Relaxation of a shock in a biased exclusion process with up to 3 particles a site

A particle hops from a site with a to a neighbour with b at rate u(a)v(b) times 25/26 to the right and 1/26 to the left, where u(1…3) = 1, 1, 2 and v(0…2) = 3, 3, 1. Detailed balance makes minus the generator similar to a symmetric H = Σhᵢ on the infinite chain. Bound Δ, the infimum of its positive spectrum over finite changes to the empty chain, the full chain and the kink that is empty on the left and full on the right.

All bounds are rounded outwards (lower ones down, upper ones up). The percentage width comes from the printed bounds, as does the percentage after “at least”, which is rounded down.

By occupations, minus the generator has these nonzero blocks on one bond:
01 10: [[3,−3], [−75,75]]/26, eigenvalues 0, 3
02 11 20: [[3,−3,0], [−75,78,−3], [0,−75,75]]/26, eigenvalues 0, 63/26, 93/26
03 12 21 30: [[6,−6,0,0], [−25,28,−3,0], [0,−75,76,−1], [0,0,−150,150]]/26, characteristic polynomial x(676x³ − 6760x² + 18727x − 13518), eigenvalues 0, 1.13, 3.02, 5.85
13 22 31: [[6,−6,0], [−25,26,−1], [0,−150,150]]/26, characteristic polynomial x(169x² − 1183x + 1164), eigenvalues 0, (91 − 5√145)/26, (91 + 5√145)/26
23 32: [[1,−1], [−25,25]]/13, eigenvalues 0, 2
The largest eigenvalue of any block is at most 59/10. The slowest blocks on two bonds are
002 011 020 101 110 200: [[3,−3,0,0,0,0], [−75,81,−3,−3,0,0], [0,−75,78,0,−3,0], [0,−75,0,78,−3,0], [0,0,−75,−75,153,−3], [0,0,0,0,−75,75]]/26, characteristic polynomial x(x − 3)(338x² − 2028x + 2817)(338x² − 3042x + 5859), eigenvalues 0, (78 − 15√2)/26, 2.79, 3, (78 + 15√2)/26, …
3 particles: eigenvalues 0, 1.08, 2.68, 2.98, 3.15, …
4 particles: eigenvalues 0, 1.18, 2.54, 3.13, 3.47, …
5 particles: eigenvalues 0, 1.49, 2.30, 2.82, 3.26, …
6 particles: eigenvalues 0, 1.01, 1.65, 2.42, 3.42, …
133 223 232 313 322 331: [[6,−6,0,0,0,0], [−25,28,−2,−1,0,0], [0,−50,52,0,−2,0], [0,−150,0,156,−6,0], [0,0,−50,−25,76,−1], [0,0,0,0,−150,150]]/26, eigenvalues 0, 1.10, 2.01, 2.93, 5.83, …
233 323 332: [[1,−1,0], [−25,26,−1], [0,−25,25]]/13, eigenvalues 0, 21/13, 31/13

Upper bounds. A lone particle or hole has the band w(1 − (5/13)cos k), with w = 3 or 2, so Δ ≤ 16/13. A kink's sector has exactly one zero mode, so by min–max the second level of any truncation is at least Δ. The configurations …0033…, …001233…, …0010233…, …002133…, …0013233… give [[6,−6,0,0,0], [−25,33,−3,−3,−2], [0,−75,83,0,0], [0,−75,0,85,0], [0,−50,0,0,61]]/26, whose lowest level is about 0.00715 and whose second is at most 1.10. A droplet, a few particles in the empty chain or holes in the full one, has no zero mode, so its first level counts. It is taken up to translation, at k = 0. Keeping more and more configurations:
sector of | configurations kept | Δ ≤ | seconds, including any abandoned larger truncations
…0033… | 5, 22, 198 | 1.10, 0.959, 0.947910 | 0.5
…00133… | 7, 27, 232 | 1.15, 1.08, 1.07 | 0.5
…00233… | 7, 27, 232 | 1.67, 1.31, 1.25 | 0.7
…00200… | 3, 5, 9, 15, 31 | 2.57, 2.56, 2.56, 2.56, 2.56 | 0.05
…00300… | 6, 15, 45, 120, 496 | 3.49, 3.46, 3.46, 3.46, 3.46 | 1
…003100… | 10, 31, 122, 441 | 3.68, 3.64, 3.64, 3.64 | 1
…33133… | 3, 5, 9, 15, 31 | 2.39, 2.30, 2.29, 2.29, 2.29 | 0.05
…33033… | 6, 15, 45, 120, 496 | 3.53, 3.22, 3.20, 3.20, 3.20 | 1
…330233… | 10, 31, 122, 441 | 4.58, 4.14, 4.04, 4.04 | 1

Lower bounds. Let εₘ be the least nonzero level of m consecutive terms with open ends. Terms more than 1 apart commute, so their products are ≥ 0, and ‖h‖ ≤ 5.9. Squaring the block and adding its translates, as Knabe did, then gives Δ ≥ (mεₘ − 5.9)/(m − 1), which no length below makes positive. Gosset and Mozgunov's weights j(m + 1 − j) on the terms give (35/32)(ε₅ − 59/70) at m = 5. More flexibly, a semidefinite program makes Σᵢⱼhᵢhⱼ/(m − |i − j|) − γΣhᵢ/m + Y⊗1 − 1⊗Y ≥ 0 on the block, where Y acts on the excited states of m − 1 terms, within each class of strings that they connect. Over all translates Y cancels and only distant products are missing, so H² ≥ γH and Δ ≥ γ.
m | largest matrix | εₘ ≥ | particles in it | Gosset–Mozgunov | unknowns in Y | γ | seconds
2 | 12 | 1.011 | 6 | none | 14 | 0.9406 | 0.07
3 | 44 | 0.9726 | 6 | none | 258 | 0.94760 | 0.3
4 | 155 | 0.9551 | 9 | none | 3918 | 0.947870 | 15
5 | 580 | 0.9519 | 9 | 0.119 | – | not run | 1

What mattered at m = 3. Each version of that inequality is limited by a worst block state (uncertified), whose products at distance 0, 1, … add up to about the best γ, in units of its energy. With Y = 0 it has 3, 78, 19% of its energy on successive terms, whereas Y forces equal shares.
version | % of its energy in the leading parts of h, by particles n on the bond | products by distance | γ
Y = 0 | n = 3: 75, n = 5: 14, n = 4: 7, n = 1: 4, the rest: <1 | 1.337, −0.524, 0.001 | 0.813
no products beyond distance 1 | n = 3: 76, n = 5: 15, n = 4: 6, n = 1: 3, the rest: <1 | 1.319, −0.373 | 0.9454
full | n = 3: 76, n = 5: 15, n = 4: 6, n = 1: 3, the rest: <1 | 1.317, −0.370, 0.001 | 0.94760

So 0.947870 ≤ Δ ≤ 0.947910, a width of 0.0042% of the upper bound. The sector of …0033… therefore has a level at least 22% below the lone particle's and hole's bands.